Glauber dynamics of the Ising ferromagnet on the square lattice with diagonals

Every site of the square lattice with diagonals (each site has 4 axial bonds and 4 diagonal bonds) has a spin + or −. A configuration's weight has a factor 5/4 per bond with equal spins. At rate 1 each site is redrawn given the rest. Bound the generator's least nonzero decay rate Δ, for all large periodic systems whose sides are multiples of 6 cells.

All bounds and ranges are rounded outwards (lower limits down, upper ones up). The percentage width comes from the printed bounds.

Dobrushin's bound. A one-site difference between two coupled copies heals at rate 1. It spreads to a neighbour no faster than its influence, the total variation by which it changes that neighbour's law. So Δ ≥ 1 − Σ influence. Throughout, outside neighbours are treated as independent, even if shared or adjacent, which only adds cases. A site's law, as one neighbour (the partner) changes, with one row for each value of its odds:
other neighbours | odds +:− without the partner | P(+) if the partner is +, − | influence (decimals rounded up)
axial bond:
axial +++, diagonal ++++ | 78125:16384 | 390625/456161, 15625/19721 | 0.0641
axial +++, diagonal +++− | 3125:1024 | 15625/19721, 625/881 | 0.0829
axial +++, diagonal ++−− | 125:64 | 625/881, 25/41 | 0.0997
axial +++, diagonal +−−− | 5:4 | 25/41, 1/2 | 9/82
axial +++, diagonal −−−− | 4:5 | 1/2, 16/41 | 9/82
axial ++−, diagonal −−−− | 64:125 | 16/41, 256/881 | 0.0997
axial +−−, diagonal −−−− | 1024:3125 | 256/881, 4096/19721 | 0.0829
axial −−−, diagonal −−−− | 16384:78125 | 4096/19721, 65536/456161 | 0.0641
diagonal bond:
axial ++++, diagonal +++ | 78125:16384 | 390625/456161, 15625/19721 | 0.0641
axial ++++, diagonal ++− | 3125:1024 | 15625/19721, 625/881 | 0.0829
axial ++++, diagonal +−− | 125:64 | 625/881, 25/41 | 0.0997
axial ++++, diagonal −−− | 5:4 | 25/41, 1/2 | 9/82
axial +++−, diagonal −−− | 4:5 | 1/2, 16/41 | 9/82
axial ++−−, diagonal −−− | 64:125 | 16/41, 256/881 | 0.0997
axial +−−−, diagonal −−− | 1024:3125 | 256/881, 4096/19721 | 0.0829
axial −−−−, diagonal −−− | 16384:78125 | 4096/19721, 65536/456161 | 0.0641
Here 1 − (4·9/82 + 4·9/82) gives Δ ≥ 5/41.

Pairs. Minus the generator is a sum H of projectors hₓ = 1 − (conditional average over site x), which commute unless adjacent, so H² ≥ H + Σ{h,h′} over bonds. Also {h,h′} ≥ −c(h + h′), with c the two sites' maximal correlation given the rest. The largest distinct values:
bond | their odds without each other | joint weights | c²
axial | 5:4, 5:4 | [[25,16], [16,16]] | 144²/(41·32·41·32) = 81/6724
diagonal | 5:4, 5:4 | [[25,16], [16,16]] | 144²/(41·32·41·32) = 81/6724
So the largest c on each bond equals the largest influence, and this gains nothing on Dobrushin.

The coefficient of h may depend on the other sites, which h leaves alone. An exact check shows {h,h′} + ah + a′h′ ≥ 0 with these a, listed by the site's odds without its partner, for partner +, −:
axial bond: 78125:16384 → 0.106, 0.057; 3125:1024 → 0.114, 0.075; 16384:78125 → 0.057, 0.106; 125:64 → 0.117, 0.092; 1024:3125 → 0.075, 0.114; 5:4 → 0.115, 0.106; 64:125 → 0.092, 0.117; 4:5 → 0.106, 0.115
diagonal bond: 78125:16384 → 0.106, 0.057; 3125:1024 → 0.114, 0.075; 16384:78125 → 0.057, 0.106; 125:64 → 0.117, 0.092; 1024:3125 → 0.075, 0.114; 5:4 → 0.115, 0.106; 64:125 → 0.092, 0.117; 4:5 → 0.106, 0.115
Over its bonds, a site's a add up, for example, to 0.092 + 3·0.115 + 2·0.092 + 2·0.115 = 0.851 amid axial +++−, diagonal ++−−; 2·0.092 + 2·0.115 + 0.092 + 3·0.115 = 0.851 amid axial ++−−, diagonal +++−; 2·0.106 + 2·0.106 + 2·0.106 + 2·0.106 = 0.848 amid axial ++−−, diagonal ++−−; 0.106 + 3·0.106 + 3·0.106 + 0.106 = 0.848 amid axial +++−, diagonal +−−−; 4·0.106 + 4·0.106 = 0.848 amid axial ++++, diagonal −−−−; 3·0.106 + 0.106 + 0.106 + 3·0.106 = 0.848 amid axial +−−−, diagonal +++−; 4·0.106 + 4·0.106 = 0.848 amid axial −−−−, diagonal ++++; 4·0.114 + 0.057 + 3·0.114 = 0.855 amid axial −−−−, diagonal +−−−. The largest possible sum is 0.855, so Δ ≥ 0.145.

Clusters. A semidefinite program shares the products in H² among the bonds and the connected sets of k sites, so that each set's Σb{h,h′} + Σah is ≥ 0 for every boundary. Then Δ ≥ 1 − Σa, summed over the sets that contain a site.
k | shapes | boundary cases | Δ ≥ (each a constant) | Δ ≥ (each a depends on the neighbours) | unknowns in the latter | seconds
2 | 2 | 72 | 0.121 | 0.152 | 32 | 0.09
3 | 4 | 1220 | 0.121 | 0.171 | 224 | 4
Without the positive products of non-neighbours, k = 3 gives 0.168.

Upper bound. Δ ≤ ⟨H²⟩/⟨H⟩ for any test function. Take Σεₓuₓ, with u = 1, −1 on +, − and ε of one sign. With dₓ = hₓuₓ, the ratio is 1 + 2Σ_bonds Re(ε*ε′)⟨dd′⟩/Σ_sites |ε|²⟨d²⟩. Each average lies between its extremes over all boundary conditions of a surrounding patch:
patch | ⟨d²⟩ | ⟨dd′⟩ axial | ⟨dd′⟩ diagonal | Δ ≤
14 sites (0.1 s) | 0.773 to 0.888 | −0.0906 to −0.0712 | −0.0896 to −0.0701 | 0.364
20 sites (2 s) | 0.81 to 0.875 | −0.0883 to −0.0761 | −0.0879 to −0.0747 | 0.311
Per cell, the last is 1 + (−4·0.0761 − 4·0.0747)/(0.875). So 0.171 ≤ Δ ≤ 0.311, a width of 45% of the upper bound.